Is there a gap in a qubit chain with the moves 001 ↔ 100 and 101 ↔ 110?

Each site of an infinite chain has the states |0⟩, |1⟩, and H = Σhᵢ, where hᵢ acts on 3 consecutive sites as P₁ + P₂ + P₃, with orthogonal projectors on
P₁: 3|001⟩ − 2|100⟩
P₂: |101⟩ − |110⟩
P₃: |011⟩
Bound Δ, the infimum of the positive spectrum over all finite defects and domain walls between zero-energy states.

All bounds are rounded outwards (lower ones down, upper ones up). The percentage width comes from the printed bounds, as does the percentage after “at least”, which is rounded down.

The moves conserve the count N(1). Up to period 3, the repeating patterns on which no term acts are 0 and 1.

Upper bounds. H maps a finite defect in such patterns only to other shapes and positions of it, and any positive level among these is at least Δ (z is the Bloch phase per step, tried at ±1). A search of hundreds of defects for low levels gave these examples:
- …111 0 111… only hops, in steps of 1. On it 2H = 4 − z − z⁻¹. At z = 1 this is 1.
- …000 1 000… only hops, in steps of 2. On it 13H = 13 − 6z − 6z⁻¹. At z = 1 this is 1/13.

On 4 sites, h₁+h₂ splits the strings on which it acts into connected classes:
0001 0100 (and 1 more with this spectrum): [[9,−6], [−6,4]]/13, eigenvalues 0, 1
0011 1001 1010 1100: [[44,−12,0,0], [−12,26,0,−12], [0,0,13,−13], [0,−12,−13,21]]/26, characteristic polynomial 169x⁴ − 676x³ + 835x² − 318x + 8, eigenvalues 0.0270, 0.665, 1.34, 1.97
0101 0110: [[1,−1], [−1,3]]/2, characteristic polynomial 2x² − 4x + 1, eigenvalues (2 − √2)/2, (2 + √2)/2
0111: 1
1011 1101 1110: [[3,−1,0], [−1,2,−1], [0,−1,1]]/2, characteristic polynomial (x − 1)(4x² − 8x + 1), eigenvalues (2 − √3)/2, 1, (2 + √3)/2

On 5 sites, h₁+h₂+h₃ has these lowest classes:
00001 00100 10000: [[9,−6,0], [−6,13,−6], [0,−6,4]]/13, eigenvalues 0, 7/13, 19/13
00010 01000: [[9,−6], [−6,4]]/13, eigenvalues 0, 1
00011 01001 01010 01100: [[44,−12,0,0], [−12,26,0,−12], [0,0,13,−13], [0,−12,−13,47]]/26, characteristic polynomial 338x⁴ − 1690x³ + 2749x² − 1591x + 266, eigenvalues 0.282, 0.697, 1.80, 2.22
00101 00110 10001 10010 10100 11000: [[31,−13,−12,0,0,0], [−13,57,0,−12,0,0], [−12,0,26,0,−12,0], [0,−12,0,26,0,−12], [0,0,−12,0,21,−13], [0,0,0,−12,−13,21]]/26, characteristic polynomial (13x − 7)(13x − 19)(338x⁴ − 1690x³ + 2567x² − 1175x + 32), eigenvalues 0.0290, 7/13, 0.779, 19/13, …
00111 10011 10101 10110 11001 11010 11100: [[44,−12,0,0,0,0,0], [−12,52,0,0,−12,0,0], [0,0,26,−13,−13,0,0], [0,0,−13,52,0,−13,0], [0,−12,−13,0,39,0,−12], [0,0,0,−13,0,26,−13], [0,0,0,0,−12,−13,21]]/26, eigenvalues 0.138, 0.691, 1.01, 1.35, …
01011 01101 01110: [[3,−1,0], [−1,4,−1], [0,−1,3]]/2, eigenvalues 1, 3/2, 5/2
10111 11011 11101 11110: [[3,−1,0,0], [−1,4,−1,0], [0,−1,2,−1], [0,0,−1,1]]/2, characteristic polynomial (x − 1)(2x³ − 8x² + 8x − 1), eigenvalues 0.145, 1, 1.40, 2.45

Lower bounds. Let εₘ be the least nonzero level of m consecutive terms with open ends. Terms more than 2 apart commute, so their products are ≥ 0, and ‖h‖ ≤ 1. Squaring the block and adding its translates, as Knabe did, then gives Δ ≥ (mεₘ − 2²)/(m − 2), which no length below makes positive. More flexibly, a semidefinite program makes Σᵢⱼhᵢhⱼ/(m − |i − j|) − γΣhᵢ/m + Y⊗1 − 1⊗Y ≥ 0 on the block, where Y acts on the excited states of m − 1 terms, within each class of strings that they connect. Over all translates Y cancels and only distant products are missing, so H² ≥ γH and Δ ≥ γ.
m | largest matrix | εₘ ≥ | in the class of | unknowns in Y | γ | seconds
3 | 7 | 0.0290 | 00101 | 22 | fails (≈ −0.048) | 0.03
4 | 13 | 0.0305 | 000011 | 80 | 0.0769230 | 0.08
5 | 24 | 0.0295 | 0000101 | – | not run | 0.01
6 | 46 | 0.0294 | 00000011 | – | not run | 0.03
7 | 86 | 0.0286 | 000000101 | – | not run | 0.05
8 | 166 | 0.0285 | 0000000011 | – | not run | 0.09
9 | 314 | 0.0280 | 00000000101 | – | not run | 0.3

What mattered at m = 4. Each version of that inequality is limited by a worst block state (uncertified), whose products at distance 0, 1, … add up to about the best γ, in units of its energy. With Y = 0 it has 35, 50, 11, 4% of its energy on successive terms, whereas Y forces equal shares.
version | % of its energy in the leading parts of h | products by distance | γ
Y = 0 | P₁: 48, P₃: 47, P₂: 5 | 1.000, −1.129, −0.209, 0.044 | none
no products beyond distance 2 | P₂: 45, P₁: 32, P₃: 23 | 1.0000, −0.6962, −0.2626 | 0.0411
full | P₁: 100 | 1.0000, ≈0, −0.9231, ≈0 | 0.0769230

So 0.0769230 ≤ Δ ≤ 1/13, a width of under 0.001% of the upper bound. The level ε₉ ≤ 0.0281, with 25, 49, 14, 7, 3, 1, 1, <1, <1% of its energy on successive terms, lies at least 63% below Δ: the ends put it inside the bulk gap.